Testing a 2-RDM bound against second-order perturbation theory: 8 electrons in 7 orbitals of the molecule BC(=O)CC

The molecule C₃H₇BO (SMILES BC(=O)CC, with its heavy atoms numbered from the left). Bond lengths in Å: B–C2 1.54; C2–O 1.21. We keep 8 electrons in 7 localized RHF/6-31G orbitals, and freeze the other 30. Filled in the mean field: 1 = sp(O), 2 = σ(B–C2), 3 = π(C2–O), 4 = p(O). Empty: 5 = p(B), 6 = π*(C2–O), 7 = σ*(B–C2).

H = Σ h_pq E_pq + ½ Σ (pq|rs)(E_pq E_rs − δ_qr E_ps), where E_pq = a_p†a_q + b_p†b_q, and a and b annihilate up and down electrons. Our bounds are for this finite model, defined by these rounded integrals, with h_pq = h_qp, (pq|rs) = (qp|rs) = (rs|pq) and all others zero. Repulsion integrals under 5 were replaced by their mean field. All energies are in millihartree.
h11 = −4659, h22 = −3245, h33 = −4027, h44 = −4306, h55 = −1850, h66 = −3391, h77 = −2190, h12 = 29, h14 = 14, h15 = 57, h17 = 66, h24 = 143, h25 = −9, h27 = 413, h36 = 578, h47 = 203, h56 = 1, h57 = 63, h67 = 1
(11|11) = 878, (11|22) = 264, (11|33) = 588, (11|44) = 716, (11|55) = 180, (11|66) = 482, (11|77) = 263, (22|22) = 684, (22|33) = 356, (22|44) = 301, (22|55) = 410, (22|66) = 460, (22|77) = 588, (33|33) = 577, (33|44) = 580, (33|55) = 220, (33|66) = 524, (33|77) = 338, (44|44) = 752, (44|55) = 200, (44|66) = 487, (44|77) = 296, (55|55) = 492, (55|66) = 263, (55|77) = 417, (66|66) = 571, (66|77) = 428, (77|77) = 553
(13|13) = 70, (14|14) = 108, (16|16) = 50, (17|17) = 6, (23|23) = 14, (25|25) = 23, (26|26) = 36, (27|27) = 132, (34|34) = 27, (36|36) = 159, (37|37) = 7, (46|46) = 14, (47|47) = 14, (57|57) = 31, (67|67) = 23
(11|15) = −16, (11|17) = −25, (11|24) = −13, (11|27) = −46, (11|36) = −206, (11|47) = −68, (11|57) = −5, (22|12) = −6, (22|14) = −7, (22|17) = 8, (22|24) = 9, (22|25) = 9, (22|27) = −69, (22|36) = 103, (22|47) = 28, (22|57) = 6, (33|15) = −9, (33|17) = −12, (33|24) = −15, (33|27) = −76, (33|36) = −98, (33|47) = −33, (44|15) = −12, (44|17) = −17, (44|24) = −18, (44|27) = −54, (44|36) = −163, (44|47) = −63, (44|57) = −7, (55|14) = −5, (55|15) = 7, (55|17) = 6, (55|24) = 15, (55|25) = 6, (55|27) = 68, (55|36) = 42, (55|47) = 26, (55|57) = 9, (66|12) = −6, (66|15) = −6, (66|17) = −7, (66|24) = −11, (66|27) = −115, (66|36) = 11, (66|47) = −13, (77|17) = 5, (77|24) = 7, (77|25) = 6, (77|27) = −44, (77|36) = 84, (77|47) = 26, (77|57) = 5
(13|16) = −56, (14|17) = −19, (15|36) = 5, (16|26) = −9, (17|36) = 9, (23|26) = 22, (23|37) = −8, (23|67) = −16, (24|27) = 13, (25|57) = 25, (26|37) = −14, (26|67) = −26, (27|36) = −36, (27|47) = 6, (34|46) = −17, (36|47) = 33, (36|57) = 5, (37|67) = 11

To see why a bound on the energy E of the lowest singlet is loose, we weaken the correlation. Let F = Σ ε_p n_p, where ε is the diagonal of the Fock matrix, and replace H by F + λ(H − F). Does the bound get the energy right to second order in λ, and which conditions make it do so? The variational 2-RDM (two-electron reduced density matrix) lower bound, or bootstrap, is a semidefinite program. Its unknowns are the one- and two-body moments (expectation values), and it minimizes ⟨H⟩ under conditions that the true state meets. The moments that it finds, the minimizer, need not be those of any state. They can be taken real, and averaged over spin rotations. We start with the sum rules ⟨N⟩ = 8, ⟨E_pq N⟩ = 8⟨E_pq⟩ and ⟨S²⟩ = 0, and with ⟨O†O⟩ ≥ 0 for every O that removes two electrons (the P condition), adds two (Q) or moves one (G). At each step we try further conditions, shortlist them by their results, and from that list keep the cheapest that gains at least half as much as the best, as λ → 0 when we aim at weak coupling and otherwise at λ = 1.

For orbital 1, say, α1 = a1†a1, β1 = b1†b1, α1′ = 1 − α1, n1 = E11, m1 = 2 − n1, S1 is its spin, and z1 and s1 project on zero and single occupation. A configuration lists the number of electrons in each orbital. The upper bound comes from a trial state, here the lowest singlet eigenvector, at −18845.730. Its main configurations, with their weights rounded down, are 2222000 95.8%, 2202020 2.8%, 2022002 0.47%, 2212010 0.25%, 2112011 0.16%, 2211011 0.14%. Numbers are computed in floating point unless they are called proved. Proved bounds are rounded outwards. Unproved energies and gains can be off by 1 in their last digit, as we round them so that they add up. Working uses the printed numbers, an expectation value given without working uses the unrounded moments, and a 0 may be a small number rounded.

The ε_p = h_pp + Σ_i [2(pp|ii) − (pi|pi)], summed over filled i, are −823, −733, −513, −495, 147, 256 and 621. The mean-field determinant has ⟨H⟩ = −18801.
Second-order perturbation theory lowers the energy by λ² times the sum over excitations of a squared matrix element divided by the rise in F. That is 159²/1538 ≈ 16.44 for 33→66, 132²/2708 ≈ 6.43 for 22→77, 4·33²/1885 ≈ 2.31 for 34→67, 4(14² − (−14)·(−36) + 36²)/2123 ≈ 1.86 for 23→67, 50²/2158 ≈ 1.16 for 11→66, 36²/1978 ≈ 0.66 for 22→66, 23²/1760 ≈ 0.30 for 22→55, 4·9²/2213 ≈ 0.15 for 13→67 and 0.42 for the rest, which add up to 29.73.

At λ = 1, ½ and ¼, the lowest singlet's energy less the determinant's, divided by λ², is −44.730, −35.273 and −32.174. The gaps that P, Q and G leave, divided by λ², are 2.958, 1.767 and 1.500. Their limit as λ → 0 comes from another semidefinite program, for the first- and second-order changes in the moments, and is 1.429. It isn't zero, so P, Q and G get even the second-order energy wrong.

Step 1. We aim at weak coupling, and look at λ = ¼, with the lowest eigenvector there as the trial state. We show a few of the moments, rounded, in units of 10⁻⁶. We mostly pick ones that differ a lot from the trial state's, or that a test below depends on.
moment | meaning | trial state | minimizer
n5 | electrons in p(B) | 26 | 149
z2 | σ(B–C2) empty | 208 | 251
m2m3 | holes in σ(B–C2) times holes in π(C2–O) | 61 | 330
S2·S3 | spin correlation of σ(B–C2) and π(C2–O) | −26 | −20
S2·S7 | spin correlation of σ(B–C2) and σ*(B–C2) | −33 | −19
E72² | a pair from σ(B–C2) to σ*(B–C2) | −26360 | −28116
E62E73 | electrons from σ(B–C2) to π*(C2–O) and from π(C2–O) to σ*(B–C2) | −1018 | 3522
Against the trial state, the minimizer changes the terms of H that move no electrons by +0.098. Among the others, it saves most on moving a pair from σ(B–C2) to σ*(B–C2) (−0.058), then two electrons from σ(B–C2) and π(C2–O) to π*(C2–O) and σ*(B–C2) (−0.035), then two electrons from π(C2–O) and p(O) to π*(C2–O) and σ*(B–C2) (−0.028).
With K = n5 + n6 + n7 electrons excited, ⟨K(K − 1)⟩/⟨K⟩ would be 1 for double excitations alone. It is 1.00 in the trial state and 1.47 in the minimizer, whose excitations come in larger bunches.

To leading order, a double excitation's probability is the square of its amplitude, the moment that moves two electrons from given filled to given empty spin orbitals. So the sum of those squares, divided by half the number of excited electrons, should be at most 1 to that order. It is 0.996 in the trial state and 1.061 in the minimizer, which gets more amplitude than it pays for in excited electrons.

To find the numbered tests, we scan thousands of simple inequalities at the minimizer, and pick a few that it breaks, favouring short ones with a large estimated gain.

(1) X = β2′ + α7 − α2′ takes integer values, so X(X − 1) ≥ 0.
⟨½X(X − 1)⟩ = ⟨α2′ − α2′β2′ − α2′α7 + β2′α7⟩ = −7, which is impossible. The trial state gives 10. Mixing in 7/17 ≈ 41% of the trial state would repair it, so alone it can close at most that much of the gap.

(2) W = 3 S2·S7 + S2·S3 vanishes unless σ(B–C2) has an unpaired electron. If only orbital 7 has one too, W ≥ −9/4, and if only 3 has, W ≥ −¾. If both have, W is 1 in the quartet and −1 ± ½√7 in the doublets. So, rounding down, W ≥ −(19/8) s2.
⟨(19/8) s2 + 3 S2·S7 + S2·S3⟩ = (19/8)(11) + 3(−19) + (−20) ≈ −51, which is impossible. The trial state gives 26.5.

Erdahl's T1 condition is ⟨O†O + OO†⟩ ≥ 0 for any sum O of products of three annihilators. The three-body terms cancel. T2 is like T1, but for products of a creator followed by two annihilators. T2′ extends T2 by letting each of its two squares add its own single annihilators, on any of the same orbitals, to O. Braces limit O to some orbitals. Three sets in braces give the orbitals for each of O's three factors. Doublet or quartet limits O to that spin.
A condition's cost is its number of Lagrange multipliers: one for an equation or inequality, and r(r + 1)/2 for each spin block with r rows, which makes 3724 for P, Q and G.
Several candidates are chosen in advance, with each factor on all the filled or all the empty orbitals. They include two blocks of T2′ that we already expect, together, to get the second order right. To search for good orbitals for another condition, we estimate the gains of many choices at the λ that we look at, solve with up to three of the most promising, and list the best at that λ. Other candidates may just take the orbitals of a numbered test. In all we solve with 17 conditions, and list 12.
condition | cost | gap/λ² at 1 | at ½ | at ¼ | as λ → 0
(1) alone | 1 | 2.957 | 1.727 | 1.438 | 1.376
(2) for every choice of orbitals | 210 | 2.863 | 1.640 | 1.360 | 1.259
T1 on {2,4,5,7} | 220 | 2.586 | 1.386 | 1.099 | 0.964
quartet T2 on {2,3,4,7}†{2,6,7}{3,4,6,7} | 666 | 1.450 | 0.639 | 0.453 | 0.393
T2′ on {2,4,7}†{2,7}{3,6} | 673 | 1.756 | 0.837 | 0.630 | 0.584
T1 on {1,2,3,4}{5,6,7}{5,6,7} | 744 | 2.470 | 1.439 | 1.195 | 1.125
T1 on {1,2,3,4}{1,2,3,4}{5,6,7} | 1347 | 2.342 | 1.349 | 1.126 | 1.013
T2 on {5,6,7}†{1,2,3,4}{1,2,3,4} | 1347 | 2.958 | 1.767 | 1.500 | 1.429
T2′ on {1,2,3,4}†{5,6,7}{5,6,7} | 1353 | 2.519 | 1.157 | 0.791 | 0.643
T2′ on {5,6,7}†{1,2,3,4}{1,2,3,4} | 2124 | 1.974 | 0.791 | 0.437 | 0.196
T2′ on {1,2,3,4}†{5,6,7}{5,6,7} plus T2′ on {5,6,7}†{1,2,3,4}{1,2,3,4} | 3477 | 1.778 | 0.487 | 0.183 | 0.000
doublet T1 | 6328 | 0.771 | 0.382 | 0.338 | 0.338
The cheapest that gets the second order right, to these digits, is T2′ on {1,2,3,4}†{5,6,7}{5,6,7} plus T2′ on {5,6,7}†{1,2,3,4}{1,2,3,4}. We keep quartet T2 on {2,3,4,7}†{2,6,7}{3,4,6,7}.

Step 2. We aim at weak coupling, and look at λ = ¼, with the lowest eigenvector there as the trial state.
moment | meaning | trial state | minimizer
n5 | electrons in p(B) | 26 | 103
z2 | σ(B–C2) empty | 208 | 216
S2·S6 | spin correlation of σ(B–C2) and π*(C2–O) | 15 | 31
S3·S5 | spin correlation of π(C2–O) and p(B) | 0 | −26
E62E73 | electrons from σ(B–C2) to π*(C2–O) and from π(C2–O) to σ*(B–C2) | −1018 | 972
⟨K(K − 1)⟩/⟨K⟩ is 1.17, against 1.00 in the trial state.

The ratio of squared amplitudes to excited pairs is now 1.005.

(3) The spin of π*(C2–O) can couple to σ(B–C2) only while that holds one electron, and S2·S6 is −¾ in a singlet and ¼ in a triplet. So S2·S6 ≤ ¼ s2.
⟨¼ s2 − S2·S6⟩ = ¼(62) − 31 = −15.5, which is impossible. The trial state gives 1.4.

(4) This tests the spins and occupations of σ(B–C2), π(C2–O) and π*(C2–O) with the T2 operators u = b2†a2a3 and v = b6†a3a6, writing (u,v) for ⟨u†v + vu†⟩.
(u,u) = ⟨α2β2′α3 + α2′β2α3′⟩ = ⟨β2′ − α2′β2′ + α2′α3′ − β2′α3′⟩ = 247 − 216 + 30 − 50 = 11
(v,v) = ⟨α3α6β6′ + α3′α6′β6⟩ = ⟨α6 − α3′α6 + α3′β6 − α6β6⟩ = 946 − 894 + 827 − 890 = −11, which is already impossible
(u,v) = ⟨a2†b6†b2a6⟩ = −21
For O = u + v, (O,O) = 11 + (−11) + 2(−21) = −42, which is impossible. The trial state gives 2.8.

We can ask that a few orbitals have a positive reduced density matrix, with only the electron numbers and spins that the other orbitals can complete. Its higher moments are new unknowns, shared with any other condition on those orbitals.
We solve with 13 conditions, and list 9.
condition | cost | gap/λ² at 1 | at ½ | at ¼ | as λ → 0
(3) alone | 1 | 1.438 | 0.572 | 0.385 | 0.347
density matrices of {1,2,6}, {2,3,6}, {2,6,7} and {3,5,6} | 420 | 1.244 | 0.431 | 0.268 | 0.239
T2 on {2,3,6} | 423 | 1.410 | 0.544 | 0.351 | 0.293
T2′ on {2,3,6}†{2,6}{1,3,6} | 981 | 1.400 | 0.535 | 0.342 | 0.284
T1 on {1,2,3,4}{1,2,3,4}{5,6,7} | 1347 | 1.267 | 0.464 | 0.316 | 0.259
T1 on {2,6}{2,3,7}{1,3,4,5,6} | 1366 | 1.205 | 0.473 | 0.336 | 0.301
T2′ on {5,6,7}†{1,2,3,4}{1,2,3,4} | 2124 | 1.239 | 0.365 | 0.170 | 0.041
T2 on {5,6,7}†{1,2,3,4}{5,6,7} | 3294 | 1.372 | 0.536 | 0.347 | 0.283
T2′ on {1,2,3,4}†{5,6,7}{5,6,7} plus T2′ on {5,6,7}†{1,2,3,4}{1,2,3,4} | 3477 | 1.195 | 0.310 | 0.118 | 0.000
The cheapest that gets the second order right, to these digits, is T2′ on {1,2,3,4}†{5,6,7}{5,6,7} plus T2′ on {5,6,7}†{1,2,3,4}{1,2,3,4}. We keep T2′ on {5,6,7}†{1,2,3,4}{1,2,3,4}.

Step 3. We aim at full strength, and look at λ = 1. The unit is now 10⁻⁵.
moment | meaning | trial state | minimizer
n5 | electrons in p(B) | 65 | 301
z2 | σ(B–C2) empty | 569 | 641
m2n6 | holes in σ(B–C2) times electrons in π*(C2–O) | 447 | 1167
S1·S5 | spin correlation of sp(O) and p(B) | −4 | 24
E63E74 | electrons from π(C2–O) to π*(C2–O) and from p(O) to σ*(B–C2) | −7306 | −8057
Against the trial state, the minimizer changes the terms of H that move no electrons by +2.26. Among the others, it saves most on moving two electrons from π(C2–O) and p(O) to π*(C2–O) and σ*(B–C2) (−0.50), then an electron from σ(B–C2) to σ*(B–C2) (−0.46), then a pair from σ(B–C2) to π*(C2–O) (−0.44).
⟨K(K − 1)⟩/⟨K⟩ is 1.21, against 0.99 in the trial state.

(5) W = 3 S2·S3 − 5 S2·S6 vanishes unless σ(B–C2) has an unpaired electron. If only orbital 3 has one too, W ≥ −9/4, and if only 6 has, W ≥ −5/4. If both have, W is −½ in the quartet and −3 or 4 in the doublets. So W ≥ −3 s2.
⟨3 s2 + 3 S2·S3 − 5 S2·S6⟩ = 3(208) + 3(−121) − 5(76) = −119, which is impossible. The trial state gives 123.

(6) The spin of p(B) can couple to sp(O) only while that holds one electron. So S1·S5 ≤ ¼ s1.
⟨¼ s1 − S1·S5⟩ = ¼(39) − 24 = −14.25, which is impossible. The trial state gives 10. So alone it can close at most 14.25/24.25 ≈ 59% of the gap.

We solve with 13 conditions, and list 7.
condition | cost | gap/λ² at 1 | at ½ | at ¼ | as λ → 0
(6) alone | 1 | 1.234 | 0.365 | 0.170 | 0.041
density matrix of {2,3,6} | 105 | 1.193 | 0.319 | 0.136 | 0.032
quartet T2 on {2,3,4,6,7} | 1275 | 0.989 | 0.282 | 0.126 | 0.029
T1 on {1,2,3,4}{1,2,3,4}{5,6,7} | 1347 | 1.132 | 0.344 | 0.166 | 0.040
quartet T2 on {2,3,6,7}†{2,4,5,6,7}{3,4,5,6,7} | 1830 | 1.015 | 0.302 | 0.138 | 0.030
T2 on {2,3,6}†{2,4,7}{2,3,4,6,7} | 2394 | 1.040 | 0.318 | 0.147 | 0.035
T2 on {1,2,3,4}†{1,2,3,4}{5,6,7} | 5832 | 1.105 | 0.293 | 0.118 | 0.020
The tightest as λ → 0 is T2 on {1,2,3,4}†{1,2,3,4}{5,6,7}, but at λ = 1 it is quartet T2 on {2,3,4,6,7}. We keep quartet T2 on {2,3,4,6,7}.

Step 4. We aim at full strength, and look at λ = 1.
moment | meaning | trial state | minimizer
n5 | electrons in p(B) | 65 | 261
m1n5 | holes in sp(O) times electrons in p(B) | 5 | 253
n5n6 | electrons in p(B) times electrons in π*(C2–O) | 11 | 392
E62² | a pair from σ(B–C2) to π*(C2–O) | −3984 | −5172
E75² | a pair from p(B) to σ*(B–C2) | 237 | 368
Against the trial state, the minimizer changes the terms of H that move no electrons by +1.72. Among the others, it saves most on moving a pair from σ(B–C2) to π*(C2–O) (−0.43), then a pair from σ(B–C2) to p(B) (−0.42), then a pair from sp(O) to π*(C2–O) (−0.38).
⟨K(K − 1)⟩/⟨K⟩ is 1.16, against 0.99 in the trial state.

(7) This tests the amplitude for moving a pair from p(B) to σ*(B–C2) with the T1 operators u = a1a5b5 and v = a1a7b7.
(u,u) = ⟨α1α5β5 + α1′α5′β5′⟩ = ⟨α1′ − α1′α5 − α1′β5 + α5β5⟩ = 93 − 59 − 67 + 68 = 35
(v,v) = ⟨α1α7β7 + α1′α7′β7′⟩ = ⟨α1′ − α1′α7 − α1′β7 + α7β7⟩ = 93 − 19 − 3 + 524 = 595
(u,v) = ⟨a7†b7†b5a5⟩ = 184
For O = 3u − v, (O,O) = 9(35) + 595 − 6(184) = −194, which is impossible. The trial state gives 653. So alone it can close at most 194/847 ≈ 23% of the gap.

We solve with 11 conditions, and list 7.
condition | cost | gap/λ² at 1 | at ½ | at ¼ | as λ → 0
(7) alone | 1 | 0.982 | 0.282 | 0.126 | 0.029
T2′ on {1,2,3,4}†{5,6,7}{5,6,7} | 1353 | 0.958 | 0.258 | 0.097 | 0.000
T1 on {1,2,5,7}{1,3,5,6,7}{2,3,5,6,7} | 2556 | 0.740 | 0.223 | 0.108 | 0.025
T1 on {1,2,3,5,6,7} | 2695 | 0.688 | 0.220 | 0.108 | 0.025
T2 on {5,6,7}†{1,2,3,4}{5,6,7} | 3294 | 0.974 | 0.273 | 0.122 | 0.027
T2 on {1,2,3,6}†{1,3,5}{2,3,5,6} | 3906 | 0.911 | 0.257 | 0.116 | 0.027
T2 on {1,2,3,4}†{1,2,3,4}{5,6,7} | 5832 | 0.922 | 0.251 | 0.104 | 0.018
The cheapest that gets the second order right, to these digits, is T2′ on {1,2,3,4}†{5,6,7}{5,6,7}. We keep T1 on {1,2,5,7}{1,3,5,6,7}{2,3,5,6,7}.

At λ = 1 the gap is now 0.740, and the error in the second-order energy has gone from 1.429 to 0.025. Leaving out each addition in turn would lose 0.000, 0.016, 0.191 and 0.249 at λ = 1. For comparison, P, Q and G would leave 0.758 with all of T1 at a cost of 6958, or 0.017 with all of T2′ at a cost of 74781.

For the conditions that we kept, the Lagrange multipliers write H as a constant plus terms with nonnegative expectation values (a sum-of-squares certificate, too long to print). Rounding them and the trial state, checking in exact arithmetic and rounding the result outwards proves −18846.470 ≤ E ≤ −18845.729.
Evaluating the certificate in the trial state shows where the remaining gap is, rounded so as to add up: 0.054 in P, 0.048 in Q, 0.275 in G, 0.047 in T2′ on {5,6,7}†{1,2,3,4}{1,2,3,4}, 0.139 in quartet T2 on {2,3,4,6,7} and 0.177 in T1 on {1,2,5,7}{1,3,5,6,7}{2,3,5,6,7}. The other condition has under 0.001.